Moment hierarchy for a Kitaev-type model in a field on the honeycomb lattice, K = (−1, −1, −1, −1), h = 0.2

Spins 1/2 with Pauli matrices σ = (X, Y, Z) sit on the infinite honeycomb lattice. Its 2D cell has six sites (A1, A2, B1, B2, C1, C2), and A2(1,0) is A2 shifted by (1,0) cells. Each cell's nine bonds form four symmetry classes:
class 1, K₁ = −1: x-bond A1–A2(1,0); y-bond A1–A2 (making chains)
class 2, K₂ = −1: x-bonds B1–C1(1,0), B2–C2(−1,0); y-bonds B1–C1, B2–C2 (making chains)
class 3, K₃ = −1: z-bonds A1–B1, A2–B2(0,1) (making dimers)
class 4, K₄ = −1: z-bond C1–C2 (making dimers)
H = Σ K σᵞᵢσᵞⱼ − h Σ (Xᵢ + Yᵢ + Zᵢ) counts each bond once, with h = 0.2. Here γ is the bond's own axis. Bound the ground-state energy per site, e.

Bounds and proved ranges are rounded outwards (lower ends down, upper ends up), and the levels in the term-by-term sum down. Gaps and percentages come from the printed numbers.

Let k₁, k₂, k₃, k₄ be the means of ⟨σᵞσᵞ⟩ over each class and m(A), m(B), m(C) those of ⟨X + Y + Z⟩ over each letter's sites. Then e = −(1/3)k₁ − (2/3)k₂ − (1/3)k₃ − (1/6)k₄ − (1/15)m(A) − (1/15)m(B) − (1/15)m(C). A symmetry that permutes the bonds' axes permutes X, Y and Z with them, by a rotation that includes time reversal if the permutation is odd. One bond is diagonal in Bell states, with levels 1, 1, −1, −1. X + Y + Z is ±√3. Term by term, e ≥ −(3/2) × 1 − 0.3465 = −1.8465.

Any state bounds e from above. These repeat a unit along the given cell vectors, perhaps with commuting or disjoint gates on top, so that interval arithmetic can evaluate them on the infinite lattice.
optimized unit | repeated by | e ≤
six unentangled spins | (1,0) (0,1) | −0.8464
six spins with 9 commuting gates exp(−iθSᶻSᶻ), one a bond, in local axes | (1,0) (0,1) | −0.9737
one 14-site and one 10-site cluster | (4,0) (1,−1) | −0.9790
one 14-site and one 10-site cluster joined by six 4-site gates | (4,0) (1,−1) | −1.0066

The matrix ⟨P†Q⟩ over any list of operators is positive semidefinite in every state. A ground state averaged over symmetries keeps its energy, so entries can be equated under translations and 4 point operations. Optimizing over the remaining entries, or moments, is a semidefinite program, whose dual certificate is verified in interval arithmetic. Lists are centred on A1, B1 and C1, with 1 included, and reach is the sum of an operator's sites' distances from the centre, in bonds. For example, with A1, A2(1,0), A2, B1 as sites 0 to 3, the matrix's real part includes
P \ Q | X₀ | X₁ | iY₀ | iY₀Z₃ | iZ₀Y₂
X₀ | 1 | k₁ | −⟨Z₀⟩ | −k₃ | k₁
X₁ | k₁ | 1 | 0 | 0 | 0
iY₀ | −⟨Z₀⟩ | 0 | 1 | ⟨Z₃⟩ | 0
iY₀Z₃ | −k₃ | 0 | ⟨Z₃⟩ | 1 | 0
iZ₀Y₂ | k₁ | 0 | 0 | 0 | 1

rung | operators added (how many at each centre) | moments | e ≥ | relative gap to −1.0066 | seconds
1 | X, Y, Z to reach 1 (12+12+12); H's own bond strings to reach 1 (3+3+3) | 108 | −1.0570 | 5.0% | <0.1
2 | X, Y, Z to reach 2 (30+30+30); H's own bond strings to reach 3 (9+9+9) | 417 | −1.0533 | 4.6% | 0.2
3 | other Pauli strings on bonds to reach 1 (24+24+24) | 1086 | −1.0358 | 2.9% | 0.8
4 | X, Y, Z to reach 3 (57+57+57); three-spin products to reach 2 (81+81+81) | 6982 | −1.0257 | 1.9% | 42
Three-spin products live on connected triples.

Starting from rung 3's −1.0358, each group of operators is either dropped or extended by one shell, and the extensions' gains were used to choose rung 4:
operators | e ≥ if dropped | next reach (how many) | moments | e ≥ if extended
X, Y, Z | −1.0620 | 3 (57+57+57) | 1962 | −1.0332
H's own bond strings | −1.0412 | 5 (21+21+21) | 1488 | −1.0347
other Pauli strings on bonds | −1.0533 | not run | – | –
three-spin products | absent | 2 (81+81+81) | 2821 | −1.0292
Dropping X, Y, Z costs most, 0.0262 or 90% of that rung's gap. Of the extensions that were run, that of three-spin products gains most, 0.0066 or 23% of that rung's gap.

Rung 4 raises the −1.8465 found by hand to −1.0257, with a separate certificate that isn't printed. So −1.0257 ≤ e ≤ −1.0066, which is 0.1602 to 0.1793 below the unentangled state's −0.8464. Diagonalizing 12 sites with periods (2,0) (1,−1) gives an uncertified −1.0117. Minimizing and maximizing a mean under rung 3 and e ≤ −1.0066 bounds it too.
symmetry-averaged mean | rung 4, uncertified | best trial state | proved range
k₁ | 0.508 | 0.474 | 0.317 to 0.640
k₂ | 0.508 | 0.476 | 0.364 to 0.621
k₃ | 0.508 | 0.476 | not run
k₄ | 0.509 | 0.475 | not run
m(A) | 1.320 | 1.469 | not run
m(B) | 1.319 | 1.467 | not run
m(C) | 1.317 | 1.469 | 0.636 to 1.639

At other values of h, rung 3 and a state with commuting gates, its repeating unit and angles chosen afresh for each row, give these bounds, beside some of the rung's uncertified means:
h | e ≥ | e ≤ | relative gap | m(A) | m(B) | m(C)
0 | −0.8661 | −0.7204 | 20% | 0.00 | 0.00 | 0.00
0.4 | −1.3244 | −1.2877 | 2.9% | 1.54 | 1.54 | 1.54
0.6 | −1.6410 | −1.6151 | 1.6% | 1.62 | 1.62 | 1.62
1 | −2.3028 | −2.2863 | 0.72% | 1.68 | 1.68 | 1.68